Temple's bound for an excited level of He₂H₂⁵⁺ as a piece of the triangular lattice

Nuclei 1–4, of charges 2, 2, 1, 1, are fixed in the xy plane at (0,0), (0,2), (1,1) and (3,1), with x in units of 1.25 and y in units of 1.25√3. An electron in ℝ³, at distances r₁, …, r₄ from them, has H = −½Δ − 2/r₁ − 2/r₂ − 1/r₃ − 1/r₄ in atomic units. We enclose the lowest level E that transforms like y under C₂v, about the centroid, from a trial function's mean ⟨H⟩ and variance σ².

Bounds are rounded outwards (lower ones down, upper ones up), and gaps come from the printed numbers. Each basis's ⟨H⟩ and Eckart's numerator are rounded up, and ρ and Eckart's denominator down.

The point group C₂v makes the sites within {1,2} equivalent. The distances, which the sums use unrounded, are
site | to 1 | to 2 | to 3 | to 4 | others' charge/distance, summed
1 | 0 | 4.33 | 2.5 | 4.33 | 1.09
3 | 2.5 | 2.5 | 0 | 2.5 | 2.00
4 | 4.33 | 4.33 | 2.5 | 0 | 1.32

All trial functions below have E's symmetry. If ρ is at most the next level of that symmetry, then ⟨(H−E)(H−ρ)⟩ ≥ 0, so E ≥ ⟨H⟩ − σ²/(ρ − ⟨H⟩) once ⟨H⟩ < ρ. Birman–Schwinger with N Sturmian shells on each of the 4 sites and a bounded tail certifies these floors under the first three such levels:
N | lowest | second | third | time
2 | −5.56 | −2.77 | −2.73 | 30 ms
4 | −3.95 | −1.86 | −1.67 | 20 ms
6 | −3.44 | −1.70 | −1.43 | 40 ms
8 | −3.26 | −1.65 | −1.37 | 0.1 s
12 | −3.16 | −1.62 | −1.35 | 0.7 s
15 | −3.129 | −1.611 | −1.347 | 4.2 s
So take ρ = −1.62.

As a first trial function u, add up
3e^(−0.4rᵢ²) + 10e^(−2rᵢ²) + 7e^(−12rᵢ²) for i = 1, and its negative for i = 2.
With T = −½Δ and V = T − H, normalized u has ⟨T⟩ = 1.87, ⟨V⟩ = 4.93, ‖Tu‖² = 12.61, 2⟨Tu,Vu⟩ = 37.51 and ⟨V²⟩ = 37.73. So ⟨H⟩ is in [−3.07, −3.06] and σ² = ‖Hu‖² − ⟨H⟩² ≈ 12.61 − 37.51 + 37.73 − 9.38, from unrounded integrals, is at most 3.46, which gives E ≥ −3.07 − 3.46/1.44 ≥ −5.48.

Now give each site Gaussians with exponents 0.04×2.5ʲ, j = 0–32 for s, 0–16 for p, 0–7 for d and 2–5 for f, and keep their combinations of that symmetry; the interval integrals take 5.0 s. Temple uses the Ritz vector, and Lehmann's bound is Temple's maximized over the basis, which grows in j or in angular momentum, whichever gives the smaller σ². The split is the percentage of σ² within 0.06 of a site, from 0.06 to 0.6, and beyond 0.6 (uncertified).
basis | size | ⟨H⟩ | σ² ≤ | split | Temple | Lehmann | its gap/(−E)
s, j≤4 | 5 | −2.914 | 4.18 | 40/52/8 | −6.15 | −4.35 | 46%
s, j≤7 | 8 | −3.082 | 2.94 | 87/12/1 | −5.10 | −4.04 | 31%
s, j≤11 | 12 | −3.087 | 0.599 | 96/1/3 | −3.50 | −3.42 | 11%
s, j≤16 | 17 | −3.0878 | 0.0820 | 74/3/23 | −3.144 | −3.142 | 1.7%
s, j≤21 | 22 | −3.0878 | 0.0278 | 22/9/69 | −3.107 | −3.107 | 0.62%
sp, j≤21 | 90 | −3.09880 | 0.00752 | 80/2/18 | −3.1039 | −3.1038 | 0.16%
sp, j≤26 | 95 | −3.09880 | 0.00213 | 30/5/65 | −3.1003 | −3.1002 | 0.045%
spd, j≤26 | 135 | −3.099114 | 0.000750 | 81/2/17 | −3.09963 | −3.09961 | 0.016%
spd, j≤32 | 141 | −3.099114 | 0.000182 | 23/8/69 | −3.09924 | −3.09923 | 0.0037%
spdf, j≤32 | 173 | −3.0991248 | 0.000105 | 39/12/49 | −3.099196 | −3.099188 | 0.0020%
In the last row Temple's bound is 0.000105/1.48 ≈ 7.1×10⁻⁵ under ⟨H⟩, and beats the Sturmian floor −3.129.

Raising the top exponent from 954 to 93132 divides σ² by 7.3 and lifts Temple's bound by 0.36, while the unrounded ⟨H⟩ moves by 2×10⁻⁵. In the row s, j≤4, Lehmann's vector cuts Temple's error, measured from −3.0991248, 2.4-fold although only 56% of it is the wanted state; 5% is the last row's second Ritz state, at −1.60.

Leaving out some of the 173 functions moves the two unrounded bounds as follows:
left out | ⟨H⟩ rises by | Lehmann falls by
j>11 | 2.3×10⁻⁵ | 0.13
exponents up to 0.1 | 3.8×10⁻⁷ | 1.5×10⁻⁶
p | 0.0030 | 0.0019
d | 0.00025 | 0.00048
f | 1.0×10⁻⁵ | 3.7×10⁻⁵
those on {1,2} | 0.71 | 0.60
those on {3} | 9.4×10⁻⁵ | 0.00017
those on {4} | 7.4×10⁻⁸ | 2.5×10⁻⁷

With ρ = −2.77 from N = 2, Temple's last gap would be 0.00032 in place of 7.1×10⁻⁵. Lehmann's method with two levels under ρ = −1.35 gives E ≥ −3.099178. Its floor for the second level of this symmetry, with the second Ritz value, puts that level in [−1.60505, −1.60471], which is [1.49407, 1.49447] above E. By Eckart's inequality, at most (⟨H⟩ − E)/(ρ − E) ≤ 5.4×10⁻⁵/1.47 ≤ 3.7×10⁻⁵ of the last Ritz vector's squared norm lies outside the true state. Altogether −3.099178 ≤ E ≤ −3.0991248.